Completing the square for a linear rotor in an axial field

(a) A linear rotor has H = L² + V with V = −10 cos θ + 4 cos³θ, in units of its rotational constant. E₀ is its lowest energy. Bound E₀ from below by factorizing H, and from above by a trial state.
(b) As in (a), with V = −10 cos θ + 6 cos³θ.

Bounds are rounded outwards (lower ones down, upper ones up). Gaps, and the percentages by which bounds miss, come from the rounded numbers as printed.

(a) The ground state has no node, so work among functions of θ alone. Here ∇²ψ = ψ″ + ψ′ cot θ, with weight sin θ. With c = cos θ ∈ [−1, 1], V = 4c³ − 10c.

For real W(θ), integrating ‖ψ′ + Wψ‖² by parts gives H = A†A + U, with A = d/dθ + W and U = V + div W − W², where div W = W′ + W cot θ. As A†A ≥ 0, E₀ ≥ inf U, and a number lies under U if the difference can be written with no negative term.

With W = a sin θ, U = 4c³ + a²c² + (2a − 10)c − a², and inf U is largest near a = 1.24. For W = sin θ,
  div W = 2c and W² = 1 − c²
  U = 4c³ + c² − 8c − 1
  U + 143/30 = 4c³ + c² − 8c + 113/30 = (c − 3/4)²(4c + 6) + (c − 5/8)² + 1/960 ≥ 0
so E₀ ≥ −143/30 > −4.767.

Upper bound. The mean energy of any trial state is at least E₀. Take ψ = 1 + c, so that ψ′ = −sin θ. Averaging over the normalized measure, ⟨cⁿ⁺²⟩/⟨cⁿ⟩ = (n + 1)/(n + 3) and odd moments vanish, so ⟨c²⟩ = 1/3 and ⟨c⁴⟩ = 1/5. Then
  norm = ⟨c² + 2c + 1⟩ = 1/3 + 1 = 4/3
  kinetic = ⟨−c² + 1⟩ = −1/3 + 1 = 2/3
  potential = ⟨4c⁵ + 8c⁴ − 6c³ − 20c² − 10c⟩ = 8/5 − 20/3 = −76/15
and E₀ ≤ (2/3 − 76/15)/(4/3) = −33/10 = −3.3.

A more flexible state does better. Take ψ = 1 + 5c/2 + 7c²/4, so that ψ′ = (−7c/2 − 5/2) sin θ. With ⟨c⁶⟩ = 1/7 as well,
  norm = ⟨49c⁴/16 + 35c³/4 + 39c²/4 + 5c + 1⟩ = 49/80 + 13/4 + 1 = 389/80
  kinetic = ⟨−49c⁴/4 − 35c³/2 + 6c² + 35c/2 + 25/4⟩ = −49/20 + 2 + 25/4 = 29/5
  potential = ⟨49c⁷/4 + 35c⁶ + 67c⁵/8 − 135c⁴/2 − 187c³/2 − 50c² − 10c⟩ = 5 − 27/2 − 50/3 = −151/6
and E₀ ≤ (29/5 − 151/6)/(389/80) = −4648/1167 < −3.982.

So −4.767 ≤ E₀ ≤ −3.982, a gap of 38% of the zero-point energy (2.09). Numerically (uncertified) E₀ ≈ −3.9967. On the same scale the lower bound misses it by 37%, and the upper bounds −3.300 and −3.982 by 33% and 0.70%. In the numerical state, ⟨A†A⟩ makes up 28% of E₀ + 143/30 and ⟨U + 143/30⟩ the other 72%.

(b) With c = cos θ ∈ [−1, 1], V = 6c³ − 10c.

With W = a sin θ, U = 6c³ + a²c² + (2a − 10)c − a², and inf U is largest near a = 0.990. For W = sin θ,
  div W = 2c and W² = 1 − c²
  U = 6c³ + c² − 8c − 1
  U + 25/6 = 6c³ + c² − 8c + 19/6 = (c − 3/5)²(6c + 601/85) + (96/85)(c − 89/120)² ≥ 0
so E₀ ≥ −25/6 > −4.167.

With W = (bc² + a) sin θ, U = b²c⁶ + (2ab − b²)c⁴ + (4b + 6)c³ + (a² − 2ab)c² + (2a − 2b − 10)c − a², and inf U is largest near a = 1.53 and b = −1.17. For W = (3/2 − 9c²/8) sin θ,
  div W = 21c/4 − 9c³/2 and W² = −81c⁶/64 + 297c⁴/64 − 45c²/8 + 9/4
  U = 81c⁶/64 − 297c⁴/64 + 3c³/2 + 45c²/8 − 19c/4 − 9/4
  U + 53/16 = (c − 1/2)²[(1 − c)[(1 − c)[(c + 1)(81c/64 + 81/32) + 27/256] + 33/32] + 31/144] + (1445/9216)(c − 13/17)² ≥ 0
so E₀ ≥ −53/16 > −3.313.

Upper bound. Take ψ = 1 + c, so that ψ′ = −sin θ. Averaging over the normalized measure, ⟨cⁿ⁺²⟩/⟨cⁿ⟩ = (n + 1)/(n + 3) and odd moments vanish, so ⟨c²⟩ = 1/3 and ⟨c⁴⟩ = 1/5. Then
  norm = ⟨c² + 2c + 1⟩ = 1/3 + 1 = 4/3
  kinetic = ⟨−c² + 1⟩ = −1/3 + 1 = 2/3
  potential = ⟨6c⁵ + 12c⁴ − 4c³ − 20c² − 10c⟩ = 12/5 − 20/3 = −64/15
and E₀ ≤ (2/3 − 64/15)/(4/3) = −27/10 = −2.7.

A more flexible state does better. Take ψ = 1 + 2c + c², so that ψ′ = (−2c − 2) sin θ. With ⟨c⁶⟩ = 1/7 as well,
  norm = ⟨c⁴ + 4c³ + 6c² + 4c + 1⟩ = 1/5 + 2 + 1 = 16/5
  kinetic = ⟨−4c⁴ − 8c³ + 8c + 4⟩ = −4/5 + 4 = 16/5
  potential = ⟨6c⁷ + 24c⁶ + 26c⁵ − 16c⁴ − 54c³ − 40c² − 10c⟩ = 24/7 − 16/5 − 40/3 = −1376/105
and E₀ ≤ (16/5 − 1376/105)/(16/5) = −65/21 < −3.095.

So −3.313 ≤ E₀ ≤ −3.095, a gap of 12% of the zero-point energy (1.85). Numerically (uncertified) E₀ ≈ −3.1156. On the same scale the lower bounds −4.167 and −3.313 miss it by 57% and 11%, and the upper bounds −2.700 and −3.095 by 22% and 1.1%. In the numerical state, and for the last W, ⟨A†A⟩ makes up 24% of E₀ + 53/16 and ⟨U + 53/16⟩ the other 76%.